A lower bound from overlapping impurity models for a 12-site piece of the triangular lattice in the Hubbard model

The sites, with one orbital each, lie on a triangular grid:

   1       2
 3   4   5   6   7
       8   9  10
            11  12

The 20 nearest-neighbour bonds are 3–4–5–6–7, 8–9–10–11–12, 1–3, 1–4, 2–5, 2–6, 4–8, 5–8, 5–9, 6–9, 6–10, 7–10, 9–11 and 10–12. The Hamiltonian is H = −t Σ hᵢⱼ + U Σ nᵢ↑nᵢ↓, where hᵢⱼ = Σσ (c†ᵢσ cⱼσ + h.c.) hops along a bond. Here t = −1 and U = 2, so energies are in units of |t|.

We bound E₀, the lowest energy of this finite lattice model with 10 electrons, by writing H as small impurity models plus free electrons.

Bounds are rounded outwards (lower ones down, upper ones up). Gaps and their percentages come from the printed numbers.

The one-electron levels are −2.232, −1.850, −1.552, −1.292, −1.137, −1, −0.261, 0.270, 1.049, 1.632, 2.480 and 3.895, so 10 free electrons close a shell below a gap of 0.137. The best determinant found, which breaks spin symmetry with |n↑ − n↓| up to 0.59, gives −12.042 and a Lanczos vector of spin 0 over 627,264 determinants gives E₀ ≤ −12.522. The difference, 0.480, serves as the correlation energy.

Let P be the spin-summed density matrix of free electrons at a temperature τ. For τ = 0.7, the best of seven tried for single sites, the chemical potential is −0.76 and the occupations, each rounded from its full value, are 1.78, 1.65, 1.51, 1.36, 1.26, 1.17, 0.66, 0.37, 0.14, 0.06, 0.02 and under 0.01. In P, site i is tied to just one other orbital, its bath fᵢ ∝ Σ Pᵢⱼcⱼ over j ≠ i. Since 2n↑n↓ = (n − 1)² + (n − 1), we take from H, for each site, the two-orbital piece (nᵢ − 1)² − vΣσ(c†ᵢσfᵢσ + h.c.) + a(nᵢ − 1) + b(Σσ f†ᵢσfᵢσ − 1), with fᵢ normalized. What remains has no interaction, and the lowest energies of all the parts add up to a lower bound, although the fᵢ overlap. A piece's lowest energy is taken over all electron numbers. Below, fᵢ is row i of 100P, rounded and without its smallest entries, for the first of the equivalent sites; v, a and b are tuned; and the slack is the piece's mean in the symmetry-averaged trial state less its bound.

sites | fᵢ ∝ | v | a | b | energy ≥ | slack
1, 3 | −40c₃ − 35c₄ + 10c₈ + 8c₅ − 2c₁₀ | 0.43 | 0.93 | 0.28 | −0.5693 | 0.028
2 | −38c₅ − 38c₆ + 14c₉ + 13c₈ + 9c₇ + 9c₁₀ + 6c₄ − 4c₁₂ | 0.48 | 0.95 | 0.33 | −0.6563 | 0.065
4 | −36c₈ − 35c₁ − 35c₃ − 33c₅ + 11c₉ + 8c₆ + 6c₂ − 4c₁₂ − 3c₇ + 2c₁₁ | 0.73 | 0.75 | 0.64 | −1.0500 | 0.072
5 | −38c₂ − 33c₄ − 32c₈ − 29c₆ − 26c₉ + 12c₁₀ + 9c₇ + 8c₁ + 8c₃ + 6c₁₁ | 0.71 | 0.57 | 0.66 | −1.0101 | 0.086
6 | −38c₂ − 38c₇ − 30c₁₀ − 29c₅ − 26c₉ + 14c₈ + 14c₁₁ + 10c₁₂ + 8c₄ | 0.64 | 0.51 | 0.57 | −0.8749 | 0.064
7 | −38c₆ − 38c₁₀ + 14c₉ + 13c₁₁ + 9c₂ + 9c₅ + 8c₁₂ − 3c₄ | 0.5 | 1.02 | 0.33 | −0.7027 | 0.044
8 | −36c₄ − 35c₉ − 32c₅ + 14c₆ + 13c₂ + 10c₁ + 10c₃ + 6c₁₀ + 5c₁₁ | 0.59 | 0.88 | 0.44 | −0.8151 | 0.077
9 | −35c₈ − 35c₁₁ − 27c₁₀ − 26c₅ − 26c₆ + 15c₁₂ + 14c₂ + 14c₇ + 11c₄ | 0.64 | 0.84 | 0.5 | −0.8940 | 0.060
10 | −38c₇ − 35c₁₂ − 30c₆ − 30c₁₁ − 27c₉ + 12c₅ + 9c₂ + 6c₈ − 2c₁ − 2c₃ | 0.82 | 0.61 | 0.8 | −1.2204 | 0.049
11 | −38c₁₂ − 35c₉ − 30c₁₀ + 14c₆ + 13c₇ + 6c₅ + 5c₈ + 2c₄ | 0.49 | 0.83 | 0.34 | −0.6421 | 0.057
12 | −38c₁₁ − 35c₁₀ + 15c₉ + 10c₆ + 8c₇ − 4c₂ − 4c₄ | 0.48 | 1.01 | 0.31 | −0.6697 | 0.053

The 12 pieces add up to at least −9.6739. H's one-body matrix less theirs has eigenvalues e = −2.270, −1.734, −1.582, −1.458, −1.454, −1.451, −1.449, −1.446, −1.406, −1.107, −0.590 and 0.637, and the remainder is Σ e(n − 1) over those orbitals, plus (U/2)(10 − 12) = −2. With 10 electrons Σ e(n − 1) is at least −1.686, so E₀ ≥ −2 − 1.686 − 9.6739 = −13.3599. The 12 pieces' slacks add up to 0.683, which is 82% of the 0.8379 between this and the upper bound. The pieces take so much hopping that the gap at the Fermi level shrinks from 0.137 to almost nothing in the remainder.

With P unrounded, τ sets how far the baths reach. A piece can also be a bond with its baths (orthogonalized to it and each other), any one-body terms and tuned shares of U. Each bound is found and verified in about 0.2 s for sites and 2.3 s for bonds, and gaps are shares of the correlation energy.

τ | neighbours' share of Σ Pᵢⱼ², i ≠ j | E₀ ≥ from 12 sites | gap | E₀ ≥ from 20 bonds | gap
0.1 | 76% | −13.706 | 247% | −13.041 | 108%
0.2 | 77% | −13.585 | 221% | −13.036 | 107%
0.3 | 80% | −13.504 | 205% | −13.033 | 106%
0.5 | 85% | −13.370 | 177% | −13.034 | 107%
0.7 | 90% | −13.293 | 161% | −13.048 | 110%
1 | 94% | −13.298 | 162% | −13.079 | 116%
2 | 99% | −13.368 | 176% | −13.155 | 132%

Without baths, the bounds and gaps are −15.874 (698%) for sites, −15.305 (580%) for bonds and −14.062 (321%) for triples. At best, −13.033 ≤ E₀ ≤ −12.522. At other U, the best of those temperatures give:

U | best determinant | E₀ ≤ | τ | E₀ ≥ from sites | gap | τ | E₀ ≥ from bonds | gap
0.5 | −14.9716 | −15.0021 | 0.1 | −15.1784 | 578% | 0.1 | −15.0768 | 245%
1 | −13.971 | −14.094 | 0.3 | −14.489 | 321% | 0.1 | −14.281 | 152%
4 | −9.100 | −10.307 | 1 | −11.946 | 136% | 0.7 | −11.473 | 97%
8 | −7.021 | −8.382 | 2 | −10.951 | 189% | 2 | −10.118 | 128%